Is the CCSD density matrix that of any state? H₂PSeH with P–Se at 3.9 Å, (8e, 8o)

The model geometry is Cs, with these bond lengths in Å: P–Se 2.27; P–H1, P–H2 1.42; Se–H3 1.47. Angles: H1–P–Se 97°, H3–Se–P 93°. Dihedral: H1–P–Se–H3 133°. From there P–Se is set to 3.9 Å, the pieces moving rigidly. H is the Coulomb Hamiltonian of 8 electrons in the 8 natural orbitals of a ¹A′ CASSCF/cc-pVDZ solution, with 22 inner orbitals (16 a′, 6 a″) kept full. This finite model is defined by its integrals in double precision, and its lower bounds say nothing about the continuum.

Orbitals (Cs labels; main atomic weights):
1 (a′): σ(P–H); P 3p 50%, H1/H2 1s 44%
2 (a″): σ(P–H); H1/H2 1s 53%, P 3p 45%
3 (a′): σ(Se–H3); Se 4p 55%, H3 1s 43%
4 (a′): σ(P–Se); Se 4p 52%, P 3p 48%
5 (a′): σ*(P–Se); P 3p 52%, Se 4p 48%
6 (a′): σ*(Se–H3); H3 1s 50%, Se 4p 41%
7 (a″): σ*(P–H); P 3p 51%, H1/H2 1s 46%
8 (a′): σ*(P–H); H1/H2 1s 51%, P 3p 32%

The determinant Φ with occupations |22220000⟩ lies at −2742.1524 hartree. E is H's lowest singlet eigenvalue, in millihartree (mEh) from there, and −E will be called the correlation energy. Which positivity conditions do the CCSD moments break, and does that take the CCSD energy below E?

Energy bounds are rounded outwards (lower ones down, upper ones up), and the Hartree–Fock, MP2, CCSD and CCSD(T) energies towards E. The bounds' gaps, and the percentages that follow, come from the printed numbers.

⟨H⟩ is linear in the one- and two-electron density matrices (the moments), so its minimum under conditions that every state obeys is a lower bound, here certified in interval arithmetic. The minimizing moments are called the optimum. With annihilators a, occupations n = a†a and their total N, ⟨B†B⟩ ≥ 0 for any linear combination B of monomials aa (D), a†a† (Q) or a†a (G). For aaa (T1) or a†aa (T2), the three-electron terms cancel in ⟨B†B + BB†⟩ ≥ 0. The moments are spin-invariant, and obey the sum rules ⟨X(N − 8)⟩ = ⟨XS_z⟩ = 0 for X = 1 or a†a.

Full CI (924 ¹A′ functions) gives a state Ψ with the leading weights |22220000⟩ 0.655, |22202000⟩ 0.305, |22020200⟩ 0.0095, |11220011⟩ 0.0065, |22002200⟩ 0.0045, |20220020⟩ 0.0033. Ψ proves E ≤ −143.746 and is numerically exact, so a lower bound's gap to that is its own slack. MP2, CCSD (iterated from the CISD amplitudes) and CCSD(T) are floating-point values for the same H, on the restricted Hartree–Fock solution that Φ relaxes to. Its HOMO–LUMO gap is 0.20 hartree. In mEh from Φ, it lies at −2.388, MP2 at −81.877, CCSD at −143.747 and CCSD(T) at −144.004.

The CCSD moments are symmetrized matrix elements between its left (Λ) and right states. They obey the sum rules and give its energy, but since the two states differ, squares need not be positive. Like the optima, they are uncertified. In this selection, n with no arrow counts both spins, and S is an orbital's spin.
rounded mean of | Ψ | CCSD | DQG+T1+T2 | DQG
n₁ | 1.979 | 1.979 | 1.979 | 1.975
n₂ | 1.973 | 1.973 | 1.973 | 1.973
n₃ | 1.970 | 1.970 | 1.970 | 1.968
n₄ | 1.362 | 1.359 | 1.363 | 1.381
n₅ | 0.638 | 0.641 | 0.638 | 0.619
n₆ | 0.030 | 0.030 | 0.030 | 0.031
n₇ | 0.024 | 0.024 | 0.024 | 0.027
n₈ | 0.024 | 0.024 | 0.024 | 0.025
a†₅↑a†₅↓a₄↓a₄↑ | −0.464 | −0.464 | −0.464 | −0.460
a†₆↑a†₆↓a₃↓a₃↑ | −0.119 | −0.119 | −0.119 | −0.120
a†₇↑a†₇↓a₂↓a₂↑ | −0.071 | −0.071 | −0.071 | −0.082
S₁·S₂ | −0.007 | −0.007 | −0.007 | −0.005

An eigenvalue is the least value of a condition's mean square over B with coefficients of norm 1. For the CCSD moments:
condition | eigenvalue | its operator B
D | −0.00030 | 0.65 a₅↓a₅↑ + 0.45 a₄↓a₄↑ − 0.35 a₈↓a₈↑ − 0.34 a₇↓a₇↑ − 0.32 a₆↓a₆↑ + …
Q | −0.00024 | 0.69 a†₄↑a†₄↓ + 0.47 a†₅↑a†₅↓ − 0.37 a†₃↑a†₃↓ − 0.23 a†₁↑a†₁↓ − 0.21 a†₂↑a†₂↓ + …
G | −0.0011 | 0.50 a†₃↑a₆↓ − 0.48 a†₄↑a₅↓ − 0.48 a†₂↑a₇↓ − 0.44 a†₁↑a₈↓ + 0.29 a†₅↑a₄↓ + …
T1 | −0.00002 | 0.44 a₈↑a₅↓a₄↑ − 0.36 a₈↑a₅↑a₄↓ − 0.33 a₈↓a₇↑a₂↑ − 0.32 a₇↓a₇↑a₁↑ − 0.29 a₈↓a₈↑a₁↑ + …
T2 | −0.0062 | 0.57 a†₄↓a₅↓a₅↑ − 0.46 n₅↑a₄↑ − 0.45 n₅↓a₄↑ + 0.32 n₄↓a₄↑ − 0.16 n₆↓a₄↑ + …

CCSD violates D, for example on orbitals 4 [σ(P–Se)] and 5 [σ*(P–Se)]. Take B₁ = a₄↓a₄↑ and B₂ = a₅↓a₅↑.
rounded mean of | Ψ | CCSD
B₁†B₁ = n₄↑n₄↓ | 0.67920 | 0.67717
B₂†B₂ = n₅↑n₅↓ | 0.31687 | 0.31816
B₁†B₂ = a†₄↑a†₄↓a₅↓a₅↑ | −0.46386 | −0.46431
In the last column the cross term's size exceeds the Cauchy–Schwarz limit √(0.67717×0.31816) = 0.46416. For B = 9B₁ + 13B₂, ⟨B†B⟩ = 81×0.67717 + 169×0.31816 − 234×0.46431 = −0.02873, against 0.02299 in Ψ.

CCSD violates Q, for example on orbitals 4 [σ(P–Se)] and 5 [σ*(P–Se)]. Take B₁ = a†₅↑a†₅↓ and B₂ = a†₄↑a†₄↓.
rounded mean of | Ψ | CCSD
B₁†B₁ = (1−n₅↑)(1−n₅↓) = 1 − n₅↑ − n₅↓ + n₅↑n₅↓ | 0.67918 | 0.67715
B₂†B₂ = (1−n₄↑)(1−n₄↓) = 1 − n₄↑ − n₄↓ + n₄↑n₄↓ | 0.31685 | 0.31815
B₁†B₂ = a₅↓a₅↑a†₄↑a†₄↓ = a†₄↑a†₄↓a₅↓a₅↑ | −0.46386 | −0.46431
In the last column the cross term's size exceeds the Cauchy–Schwarz limit √(0.67715×0.31815) = 0.46415. For B = 9B₁ + 13B₂, ⟨B†B⟩ = 81×0.67715 + 169×0.31815 − 234×0.46431 = −0.03204, against 0.01799 in Ψ.

CCSD violates G, for example on orbitals 3 [σ(Se–H3)], 4 [σ(P–Se)], 5 [σ*(P–Se)] and 6 [σ*(Se–H3)]. Take B₁ = a†₅↑a₃↑, B₂ = a†₅↓a₃↓ and B₃ = a†₄↑a₆↑.
rounded mean of | Ψ | CCSD
B₁†B₁ = n₃↑(1−n₅↑) = n₃↑ − n₃↑n₅↑ | 0.67125 | 0.66496
B₂†B₂ = n₃↓(1−n₅↓) = n₃↓ − n₃↓n₅↓ | 0.67125 | 0.66496
B₃†B₃ = (1−n₄↑)n₆↑ = n₆↑ − n₄↑n₆↑ | 0.00504 | 0.00052
B₁†B₂ = a†₃↑a₅↑a†₅↓a₃↓ = −a†₃↑a†₅↓a₅↑a₃↓ | 0.00023 | 0.00035
B₁†B₃ = a†₃↑a₅↑a†₄↑a₆↑ = a†₃↑a†₄↑a₆↑a₅↑ | −0.00511 | −0.00686
B₂†B₃ = a†₃↓a₅↓a†₄↑a₆↑ = a†₃↓a†₄↑a₆↑a₅↓ | −0.01773 | −0.01911
For B = B₁ + 2B₂ + 61B₃, the last column gives ⟨B†B⟩ = 0.66496 + 4×0.66496 + 3721×0.00052 + 4×0.00035 − 122×0.00686 − 244×0.01911 = −0.23864, against 17.16147 in Ψ.

CCSD violates T1, for example on orbitals 3 [σ(Se–H3)], 4 [σ(P–Se)], 5 [σ*(P–Se)] and 6 [σ*(Se–H3)]. Take B₁ = a₄↑a₃↓a₃↑, B₂ = a₆↓a₆↑a₄↑, B₃ = a₆↑a₅↓a₃↑ and B₄ = a₆↑a₅↑a₃↓ (braces are anticommutators).
rounded mean of | Ψ | CCSD
{B₁†, B₁} = n₃↑n₃↓n₄↑ + (1−n₃↑)(1−n₃↓)(1−n₄↑) = 1 − n₃↑ − n₃↓ − n₄↑ + n₃↑n₃↓ + n₃↑n₄↑ + n₃↓n₄↑ | 0.675421 | 0.664364
{B₂†, B₂} = n₄↑n₆↑n₆↓ + (1−n₄↑)(1−n₆↑)(1−n₆↓) | 0.323265 | 0.334074
{B₃†, B₃} = n₃↑n₅↓n₆↑ + (1−n₃↑)(1−n₅↓)(1−n₆↑) | 0.000814 | 0.001004
{B₄†, B₄} = n₃↓n₅↑n₆↑ + (1−n₃↓)(1−n₅↑)(1−n₆↑) | 0.000081 | 0.000131
{B₁†, B₂} = [n₄↑ + (1−n₄↑)]a†₃↑a†₃↓a₆↓a₆↑ = a†₃↑a†₃↓a₆↓a₆↑ | −0.118577 | −0.118700
{B₁†, B₃} = [n₃↑ + (1−n₃↑)]a†₃↓a†₄↑a₆↑a₅↓ = a†₃↓a†₄↑a₆↑a₅↓ | −0.017734 | −0.019111
{B₁†, B₄} = −[n₃↓ + (1−n₃↓)]a†₃↑a†₄↑a₆↑a₅↑ = −a†₃↑a†₄↑a₆↑a₅↑ | 0.005105 | 0.006856
{B₂†, B₃} = −[n₆↑ + (1−n₆↑)]a†₄↑a†₆↓a₅↓a₃↑ = −a†₄↑a†₆↓a₅↓a₃↑ | 0.013159 | 0.015327
{B₂†, B₄} = −[n₆↑ + (1−n₆↑)]a†₄↑a†₆↓a₅↑a₃↓ = −a†₄↑a†₆↓a₅↑a₃↓ | −0.003790 | −0.005418
{B₃†, B₄} = [n₆↑ + (1−n₆↑)]a†₃↑a†₅↓a₅↑a₃↓ = a†₃↑a†₅↓a₅↑a₃↓ | −0.000231 | −0.000347
For B = 2B₁ − 3B₂ + 64B₃ − 55B₄, the last column gives ⟨B†B + BB†⟩ = 4×0.664364 + 9×0.334074 + 4096×0.001004 + 3025×0.000131 + 12×0.118700 − 256×0.019111 − 220×0.006856 − 384×0.015327 − 330×0.005418 + 7040×0.000347 = −0.034183, against 0.272642 in Ψ.

CCSD violates T2, for example on orbitals 3 [σ(Se–H3)], 4 [σ(P–Se)] and 5 [σ*(P–Se)]. Take B₁ = a†₄↓a₅↓a₅↑, B₂ = n₃↑a₄↑, B₃ = n₅↑a₄↑ and B₄ = n₅↓a₄↑, with {B₁†, B₂} = 0.
rounded mean of | Ψ | CCSD
{B₁†, B₁} = (1−n₄↓)n₅↑n₅↓ + n₄↓(1−n₅↑)(1−n₅↓) = n₄↓ − n₄↓n₅↑ − n₄↓n₅↓ + n₅↑n₅↓ | 0.9960 | 0.9953
{B₂†, B₂} = n₃↑n₄↑ + n₃↑(1−n₄↑) | 0.9850 | 0.9849
{B₃†, B₃} = n₄↑n₅↑ + (1−n₄↑)n₅↑ | 0.3188 | 0.3205
{B₄†, B₄} = n₄↑n₅↓ + (1−n₄↑)n₅↓ | 0.3188 | 0.3205
{B₁†, B₃} = a†₅↑a₅↑a₄↑a†₅↑a†₅↓a₄↓ = −a†₅↑a†₅↓a₄↓a₄↑ | 0.4639 | 0.4643
{B₁†, B₄} = a†₅↓a₅↓a₄↑a†₅↑a†₅↓a₄↓ = −a†₅↑a†₅↓a₄↓a₄↑ | 0.4639 | 0.4643
{B₂†, B₃} = n₃↑n₄↑n₅↑ + n₃↑(1−n₄↑)n₅↑ = n₃↑n₅↑ | 0.3138 | 0.3200
{B₂†, B₄} = n₃↑n₄↑n₅↓ + n₃↑(1−n₄↑)n₅↓ = n₃↑n₅↓ | 0.3140 | 0.3203
{B₃†, B₄} = n₄↑n₅↑n₅↓ + (1−n₄↑)n₅↑n₅↓ = n₅↑n₅↓ | 0.3169 | 0.3182
For B = 9B₁ + 6B₂ − 9B₃ − 10B₄, the last column gives ⟨B†B + BB†⟩ = 81×0.9953 + 36×0.9849 + 81×0.3205 + 100×0.3205 − 162×0.4643 − 180×0.4643 − 108×0.3200 − 120×0.3203 + 180×0.3182 = −0.4244, against 0.6566 in Ψ.

The lower bounds L are:
conditions | L | gap over −E | seconds
DQ | −790.662 | 450% | 0.1
DQG | −147.612 | 2.7% | 0.2
DQG+T1 | −144.171 | 0.30% | 0.5
DQG+T1+T2 | −143.760 | 0.0097% | 4.0
Each comes with an identity ⟨H⟩ − L = a sum of squares, which holds for any moments that obey the sum rules. Split by condition, the certificates found give, in mEh:
certificate | moments | D | Q | G | T1 | T2 | rounding | ⟨H⟩ − L
DQ | Ψ | 352.161 | 294.753 | – | – | – | 0.002 | 646.916
DQ | CCSD | 351.810 | 295.104 | – | – | – | 0.001 | 646.915
DQG | Ψ | 0.627 | 0.283 | 2.955 | – | – | 0.001 | 3.866
DQG | CCSD | 0.470 | 0.224 | 3.171 | – | – | 0.000 | 3.865
DQG+T1 | Ψ | 0.012 | 0.043 | 0.091 | 0.278 | – | 0.001 | 0.425
DQG+T1 | CCSD | −0.014 | −0.028 | 0.185 | 0.280 | – | 0.001 | 0.424
DQG+T1+T2 | Ψ | 0.001 | 0.000 | 0.006 | 0.001 | 0.005 | 0.001 | 0.014
DQG+T1+T2 | CCSD | −0.012 | −0.002 | 0.068 | 0.001 | −0.042 | 0.000 | 0.013

CCSD lies within the last pair of printed bounds, which do not say on which side of E it is. Only DQG+T1+T2 shows that CCSD(T) is below E, and puts it at least 0.244 mEh below (about 0.17% of −E). MP2 is at least 61.869 mEh above E (about 43% of −E).